Density-matrix conditions for a nine-site piece of the triangular lattice in the Hubbard model

The sites, with one orbital each, lie on a triangular grid:

 1   2       3
   4   5   6   7
     8       9

The 13 nearest-neighbour bonds are 1–2, 4–5–6–7, 1–4, 2–4, 2–5, 3–6, 3–7, 4–8, 5–8, 6–9 and 7–9. The Hamiltonian is H = −t Σ hᵢⱼ + U Σ nᵢ↑nᵢ↓, where hᵢⱼ = Σσ (c†ᵢσ cⱼσ + h.c.) hops along a bond. Here t = −1 and U = 2, so energies are in units of |t|.

We bound E₀, the lowest energy of this finite lattice model with 11 electrons and any spin, by minimizing ⟨H⟩ under conditions that every two-electron density matrix obeys. The dual solutions are verified in interval arithmetic.

Bounds are rounded outwards (lower ones down, upper ones up). Gaps, gains and their percentages come from the printed numbers.

The one-electron levels are −2.066, −1.485, −1.445, −1, −0.267, 0, 0.652, 2.490 and 3.121, so 11 free electrons leave an open shell, with one in the orbital at 0. The best determinant found gives E₀ ≤ −6.0478 and a Lanczos vector of spin 1/2 over 10,584 determinants gives E₀ ≤ −6.4629, a correlation energy of 0.4151.

Averaged over spin rotations and the symmetry (3↔9), the one- and two-electron density matrices have 1218 distinct entries, which fix ⟨H⟩ and are tied by ⟨Σnᵢ⟩ = 11 and ⟨c†c(Σnᵢ − 11)⟩ = 0. Condition D asks for ⟨A†A⟩ ≥ 0 for every combination A of products cc, which gives blocks of 45 singlet and 36 triplet pairs. Alone, it lets all 55 electron pairs take the ground state of two electrons with the one-body terms divided by 10. That energy is at least −0.3512 for a singlet and −0.3551 for a triplet, so E₀ ≥ 55×(−0.3551) = −19.5305. This puts 5.50 electrons in one orbital.

Q does the same for c†c†, and G for c†c less a constant, with 81 charge and 81 spin operators. T1 and T2 ask for ⟨A†A + AA†⟩ ≥ 0 with A made of ccc or of c†cc, in which three-electron terms cancel. Here their terms lie on at most two sites or on one of the 18 connected triples. Symmetry splits the blocks further.

conditions | largest block | seconds | E₀ ≥ | gap/correlation energy
DQ | 37 | 0.9 | −7.283 | 198%
DG | 65 | 2.0 | −6.698 | 57%
DQG | 65 | 2.3 | −6.5785 | 28%
DQG + T1 | 87 | 2.7 | −6.5443 | 20%
DQG + T2 terms within a bond | 74 | 2.5 | −6.5772 | 28%
DQG + T2 terms on any two sites | 179 | 4.2 | −6.5553 | 22%
DQG + T1 + T2 | 269 | 12 | −6.4911 | 6.8%
DQG at Sᶻ = ½, without the spin average | 129 | 29 | −6.5331 | 17%

The optima found violate the missing conditions by these lowest eigenvalues, for A with a unit vector of coefficients over distinct products of spin orbitals.

optimum | Q (singlet, triplet) | G (charge, spin) | T1 (spin ½, 3/2) | T2 (spin ½, 3/2)
D | −4.5, −1.8 | −25, −6.4 | −4.3, −1.6 | −21, −5.1
DQ | imposed | −0.14, −0.19 | −0.061, −0.022 | −0.22, −0.19
DG | −0.15, −0.011 | imposed | −0.096, −0.011 | −0.12, −0.023
DQG | imposed | imposed | −0.0091, −0.0026 | −0.016, −0.013
DQG + T1 | imposed | imposed | imposed | −0.011, −0.0084

A most violated T2 operator at the DQG optimum has 1%, 72% and 27% of its weight on one, two and three sites. Of the 0.0874 that T1 and T2 gain together, T1 alone brings 39% and T2 within bonds 1%. Taking one block out of DQG lowers its unrounded bound by 0.199 for G's spin block, 0.084 for Q's singlets, 0.025 for D's singlets, 0.016 for G's charge block and 0.004 for Q's triplets, and by under 0.001 for D's triplets. Some of the uncertified optimal moments compare with the symmetry-averaged trial state's as follows.

moment | DQ | DQG | all five | trial state
⟨n₁⟩ | 1.127 | 1.122 | 1.118 | 1.114
⟨n₂⟩ | 1.239 | 1.246 | 1.244 | 1.242
⟨n₃⟩ | 1.175 | 1.148 | 1.144 | 1.141
⟨n₄⟩ | 1.317 | 1.349 | 1.356 | 1.359
⟨n₅⟩ | 1.196 | 1.207 | 1.203 | 1.205
⟨n₁↑n₁↓⟩ | 0.192 | 0.236 | 0.239 | 0.238
⟨n₂↑n₂↓⟩ | 0.275 | 0.326 | 0.330 | 0.330
⟨n₃↑n₃↓⟩ | 0.202 | 0.213 | 0.219 | 0.220
⟨n₄↑n₄↓⟩ | 0.334 | 0.416 | 0.430 | 0.435
⟨n₅↑n₅↓⟩ | 0.243 | 0.301 | 0.305 | 0.310
⟨h₁₂⟩ | −1.429 | −1.400 | −1.417 | −1.431
⟨h₁₄⟩ | −0.825 | −0.826 | −0.827 | −0.824
⟨h₂₄⟩ | −1.082 | −1.077 | −1.082 | −1.087
⟨h₂₅⟩ | −0.240 | −0.306 | −0.294 | −0.281
⟨h₃₆⟩ | −0.860 | −0.868 | −0.873 | −0.879
⟨S₁·S₂⟩ | −0.470 | −0.298 | −0.300 | −0.304
⟨S₁·S₄⟩ | −0.129 | −0.074 | −0.069 | −0.067
⟨S₂·S₄⟩ | −0.277 | −0.146 | −0.140 | −0.138
⟨S₂·S₅⟩ | 0.007 | −0.022 | −0.018 | −0.016
natural occupation 5 | 1.920 | 1.878 | 1.891 | 1.905
natural occupation 6 | 1.086 | 1.022 | 1.010 | 1.000
natural occupation 7 | 0.079 | 0.149 | 0.126 | 0.109

As U varies, the first three rungs give these lower bounds.

U | best determinant | trial spin | E₀ ≤ | DQ | DG | DQG | last gap/correlation energy
−4 | −26.644 | 1/2 | −27.693 | −93.516 | −29.080 | −28.957 | 120%
1 | −9.271 | 1/2 | −9.381 | −9.705 | −9.442 | −9.415 | 31%
2 | −6.0478 | 1/2 | −6.4629 | −7.283 | −6.698 | −6.5785 | 28%
4 | −0.133 | 1/2 | −1.144 | −2.844 | −2.039 | −1.510 | 36%
8 | 10.060 | 1/2 | 8.292 | 5.519 | 5.298 | 7.454 | 47%
16 | 27.552 | 1/2 | 25.431 | 21.759 | 17.018 | 24.119 | 62%